Completing the square for H₈⁷⁺ as a square with spokes

Nuclei 1–4 (charge 1) are at height z = 0, 0.35 from the z axis, at azimuths 0°, 90°, 180° and 270°; nuclei 5–8 (charge 1) are at height z = 0, 0.85 from the z axis, at azimuths 0°, 90°, 180° and 270°. They are held fixed. An electron in ℝ³, at distances r₁, …, r₈ from them, has H = −½Δ − 1/r₁ − … − 1/r₈ in atomic units. We bound its ground energy E from below by an inequality that holds point by point.

Bounds are rounded outwards (lower ones down, upper ones up). Gaps, and the percentages of them closed, come from the printed numbers.

For any real vector field F, ‖∇ψ + Fψ‖² ≥ 0 shows that E is at least the infimum of W = V + ½div F − ½|F|², V being H's potential. With unit vectors uᵢ pointing away from the nuclei, div uᵢ = 2/rᵢ. So F = u₁ + u₂ + u₃ + u₄ + u₅ + u₆ + u₇ + u₈ cancels V exactly, but reaches |F| = 8 far away and proves only E ≥ −32.

The point group D₄h makes the sites within {1–4} and {5–8} equivalent. The distances are
site | to 1 | to 2 | to 3 | to 4 | to 5 | to 6 | to 7 | to 8
1 | 0 | 0.495 | 0.7 | 0.495 | 0.5 | 0.919 | 1.2 | 0.919
5 | 0.5 | 0.919 | 1.2 | 0.919 | 0 | 1.20 | 1.7 | 1.20

Keep those cusps but let F = Σ fᵢuᵢ weaken with tᵢ = rᵢ/(rᵢ + 0.8). Then V + ½div F = Σ [(fᵢ − Zᵢ)/rᵢ + ½uᵢ·∇fᵢ], Zᵢ being the charges. Tuning the coefficients, and then searching among round ones nearby, gives
f₁ = 1 − 2.5t₁ + 0.5t₁² + 2.5t₁(t₂+t₄) + 0.5t₁t₃ + 0.5t₁t₅ + t₁(t₆+t₈),
f₅ = 1 − 1.5t₅ − 4.5t₅² − t₅t₁ − 0.5t₅(t₂+t₄) − t₅t₃ + t₅(t₆+t₈),
and the others by symmetry. Far away every t is 1, so Σ fᵢ = 4×7 + 4×(−6) = 4 and W = −8. At some nearer points, in floating point, with W from the two rounded columns before it:
point | all tᵢ | all fᵢ | V + ½div F | ½F² | W
centroid | 0.30 0.30 0.30 0.30 0.52 0.52 0.52 0.52 | 1.19 1.19 1.19 1.19 −0.91 −0.91 −0.91 −0.91 | −9.542 | 0.000 | −9.542
midway 1–2 | 0.24 0.24 0.41 0.41 0.47 0.47 0.57 0.57 | 1.17 1.17 1.31 1.31 −0.65 −0.65 −1.25 −1.25 | −9.027 | 0.453 | −9.480
midway 1–5 | 0.24 0.46 0.54 0.46 0.24 0.57 0.64 0.57 | 1.35 1.50 1.90 1.50 0.36 −1.53 −1.91 −1.53 | −7.050 | 1.641 | −8.691
midway 1–6 | 0.36 0.19 0.46 0.50 0.50 0.36 0.58 0.62 | 1.32 1.22 1.42 1.64 −0.96 −0.15 −1.50 −1.65 | −7.489 | 2.065 | −9.554
midway 1–7 | 0.43 0.35 0.11 0.35 0.58 0.53 0.43 0.53 | 1.37 1.16 1.09 1.16 −1.28 −1.01 −0.40 −1.01 | −9.428 | 0.016 | −9.444
At a nucleus W stays finite, but can depend on the direction of approach: −9.66 ± 0.26 at 1 and −8.46 ± 0.86 at 5. The lowest value that a search finds is −9.946, at the distances 1.4, 1.1, 0.66, 1.1, 1.9, 1.3, 0.16, 1.3 from the nuclei. Points prove nothing between them, so interval arithmetic covers space, up to symmetry, with about 100000 boxes, and proves W ≥ −9.95 in all of them and beyond. Hence E ≥ −9.95.

W is concave in the coefficients, so tuning them is a convex problem. The proved floors below come from unrounded coefficients, tuned with a penalty on their size and a margin far away to spare boxes; the last column is the optimum without those, on sample points and uncertified. If ten million boxes give no proof, the penalty is raised, and the table counts only the last try. Gaps are measured from the top of −9.6202 ≤ E ≤ −9.6190, which 19 Sturmian shells give in 2.1 s.
terms in fᵢ | coefficients | E ≥ | gap/(−E) | boxes | time | optimum
tᵢ | 2 | −11.4 | 19% | 6000 | 0.4 s | −11.4
up to tᵢ² | 4 | −10.9 | 13% | 5000 | 0.2 s | −10.8
up to tᵢ⁴ | 8 | −10.29 | 7.0% | 20000 | 0.5 s | −10.20
up to tᵢ², tᵢtⱼ | 14 | −9.73 | 1.2% | 3000000 | 18 s | −9.71
up to tᵢ³, tᵢtⱼ | 16 | −9.66 | 0.43% | 9000000 | 53 s | −9.656
up to tᵢ⁴, tᵢtⱼ, tᵢ²tⱼ, tᵢtⱼ² | 38 | −9.658 | 0.41% | 5000000 | 31 s | −9.623

From the optimum −10.8, two more powers of tᵢ close 51% of the gap, and the products tᵢtⱼ instead close 92%. Leaving out one product and its symmetric partners lowers the optimum −9.71 to −9.73 for t₁t₂ (0.495 apart), −9.73 for t₁t₅ (0.5 apart) and −9.73 for t₁t₇ (1.2 apart), but widens the fourth row's optimal gap by under a fifth for t₁t₃ (0.7 apart), t₁t₆ (0.919 apart), t₅t₆ (1.20 apart) or t₅t₇ (1.7 apart).